A ground-state bootstrap for a spin-½ chain with XXX, XZ and YY terms

Each site n ∈ ℤ has a spin ½, with Pauli matrices Xₙ, Yₙ, Zₙ, and

H = Σₙ [XₙXₙ₊₁Xₙ₊₂ − XₙZₙ₊₁ + 0.5 YₙYₙ₊₁].

Without a trial state, bound ⟨XₙXₙ₊₁Xₙ₊₂⟩ and the energy per site, e, in every translation-invariant ground state.

Bounds are rounded outwards (lower ones down, upper ones up). Widths and percentages come from the printed bounds.

A ground state is stationary and no local operator A can lower its energy, so ⟨[H, A]⟩ = 0 and ⟨A†[H, A]⟩ ≥ 0. Here

[H, Xₙ] = 2i(−Xₙ₋₁Yₙ − 0.5Yₙ₋₁Zₙ − 0.5ZₙYₙ₊₁),
[H, Yₙ] = 2i(Xₙ₋₁Xₙ − ZₙZₙ₊₁ + Xₙ₋₂Xₙ₋₁Zₙ + Xₙ₋₁ZₙXₙ₊₁ + ZₙXₙ₊₁Xₙ₊₂),
[H, Zₙ] = 2i(0.5Yₙ₋₁Xₙ + 0.5XₙYₙ₊₁ + YₙZₙ₊₁ − Xₙ₋₂Xₙ₋₁Yₙ − Xₙ₋₁YₙXₙ₊₁ − YₙXₙ₊₁Xₙ₊₂).

A semidefinite program over locally translation-invariant density matrices on four spins gives only ⟨XₙXₙ₊₁Xₙ₊₂⟩ ≥ −1. Each line adds one equation, or the real part of one inequality, rescaled and with its strings translated to the origin. It was picked for its gain and brevity, from up to 12 violated ones tried at that step. Its value at the previous optimum and the program's new bound follow. Any last steps that gained almost nothing are left out.
- A = Y₁X₂: ⟨Z₁ − 2X₁Z₂ − 2Z₁X₃ − 2X₁X₂X₃ + Y₁Z₂Y₃ − 2X₁X₂Z₃X₄⟩ = 0 (was 2.00), and now ⟨XₙXₙ₊₁Xₙ₊₂⟩ ≥ −0.901.
- A = Z₁Y₂: ⟨X₁ + Y₁X₂Y₃ − 2Z₁Z₂Z₃ − 2X₁X₂Y₃Y₄ + 2Z₁Z₂X₃X₄⟩ = 0 (was −1.03), and now ⟨XₙXₙ₊₁Xₙ₊₂⟩ ≥ −0.887.
- A = X₁Y₂X₃: ⟨2Z₁ + 2X₁X₂ − X₁Z₃ − Z₁X₃ + 2X₁Z₂X₄ + 2X₁Z₃X₄ − 2X₁Y₂Y₃X₄ − X₁Y₂Z₃Y₄ − Y₁Z₂Y₃X₄⟩ = 0 (was −0.48), and now ⟨XₙXₙ₊₁Xₙ₊₂⟩ ≥ −0.881.

Starting afresh from ⟨XₙXₙ₊₁Xₙ₊₂⟩ ≤ 1:
- A = 2Y₂ − iX₁X₂: ⟨10X₁Z₂ − Y₁Y₂ − 12X₁X₂X₃⟩ ≥ 4 (was −12.00), and now ⟨XₙXₙ₊₁Xₙ₊₂⟩ ≤ 0.255.
- A = Y₁X₂: ⟨Z₁ − 2X₁Z₂ − 2Z₁X₃ − 2X₁X₂X₃ + Y₁Z₂Y₃ − 2X₁X₂Z₃X₄⟩ = 0 (was −2.30), and now ⟨XₙXₙ₊₁Xₙ₊₂⟩ ≤ 0.202.
- A = Y₁Y₂ + 3Z₁X₂: ⟨2X₁Z₂ − 9Y₁Y₂ − 29X₁X₂X₃ − 6X₁X₂Z₄⟩ ≥ 0 (was −5.88), and now ⟨XₙXₙ₊₁Xₙ₊₂⟩ ≤ 0.180.
- A = Z₁ − iY₁X₂ − 2Z₁X₂: ⟨4X₁ − 4X₁X₂ + 2X₁Z₂ − 6Y₁Y₂ − Z₁Z₂ − 18X₁X₂X₃ − 2X₁Y₂Y₃ + 2Y₁Y₂X₃ + 2X₁X₂X₄ + 4X₁X₂X₃X₄⟩ ≥ 0 (was −0.92), and now ⟨XₙXₙ₊₁Xₙ₊₂⟩ ≤ 0.177.

Starting afresh from e ≤ 1.320:
- A = Z₁ − 2X₂ − 2iX₁Y₂: ⟨19X₁Z₂ − 13Y₁Y₂ + 8Z₁X₂ − 2Y₁Y₃ − 15X₁X₂X₃ + 4X₁Z₂Z₃ + 4Z₁Z₂X₃⟩ ≥ 10 (was −29.93), and now e ≤ −0.037.
- A = Y₁ − Y₂ − iZ₁X₂: ⟨4X₁ − 4X₁Z₂ + Y₁Y₂ + 2Z₁X₂ + 9X₁X₂X₃ − 2X₁Y₂Y₃ + 2X₁Z₂Z₃ − 2Y₁Y₂X₃ + 2Z₁Z₂X₃ + 2X₁X₂X₄⟩ ≤ 0 (was 7.82), and now e ≤ −0.140.
- A = Y₁ − 2Y₂ + 2iX₁X₂: ⟨18X₁Z₂ − 4Z₁X₂ + 4X₁X₃ − 15X₁X₂X₃ − 4X₁Z₂Z₃ − 4Z₁Z₂X₃⟩ ≥ 8 (was −2.44), and now e ≤ −0.275.

The state may be averaged over complex conjugation and over the Pauli strings that commute with H, which settles many equations. With the remaining ones that fit the window (for single strings A within it), and the inequalities of all A on k adjacent spins, the bounds are as follows. Widths are those of e, relative to the estimate |e| ≈ 1.23461 from the trial state below.

spins | k | equations | ⟨XₙXₙ₊₁Xₙ₊₂⟩ | e | width / |e| | time
3 | 1 | 1 | −1 to 0.395 | −1.541 to 0.001 | 125% | 0.07 s
4 | 2 | 6 | −0.878 to 0.100 | −1.296 to −0.543 | 61% | 0.2 s
5 | 3 | 28 | −0.864 to −0.113 | −1.2782 to −0.814 | 38% | 2 s
6 | 3 | 120 | −0.863 to −0.156 | −1.2782 to −0.838 | 36% | 23 s

A matrix-product state of bond dimension 32 has ⟨XₙXₙ₊₁Xₙ₊₂⟩ = −0.7687 and proves e ≤ −1.23461. On five spins:

conditions | ⟨XₙXₙ₊₁Xₙ₊₂⟩
equations only | −0.864 to 0.855
equations, k = 1 | −0.864 to 0.250
equations, k = 2 | −0.864 to 0.045
equations, k = 3 | −0.864 to −0.113
e ≤ −1.23461 only | −0.906 to −0.483
equations, k = 3, e ≤ −1.23461 | −0.827 to −0.593

The interval from commutators, of width 0.751, is 1.8 times wider than the one from the trial energy, of width 0.423. On five spins positivity alone gives e ≥ −1.2819, and commutators raise that to −1.2782, closing about 8% of its gap to −1.23461. Without a trial state, the best bounds are −0.863 ≤ ⟨XₙXₙ₊₁Xₙ₊₂⟩ ≤ −0.156 and −1.2782 ≤ e ≤ −0.838. They come from the first table's row for six spins. The programs' certificates are not printed.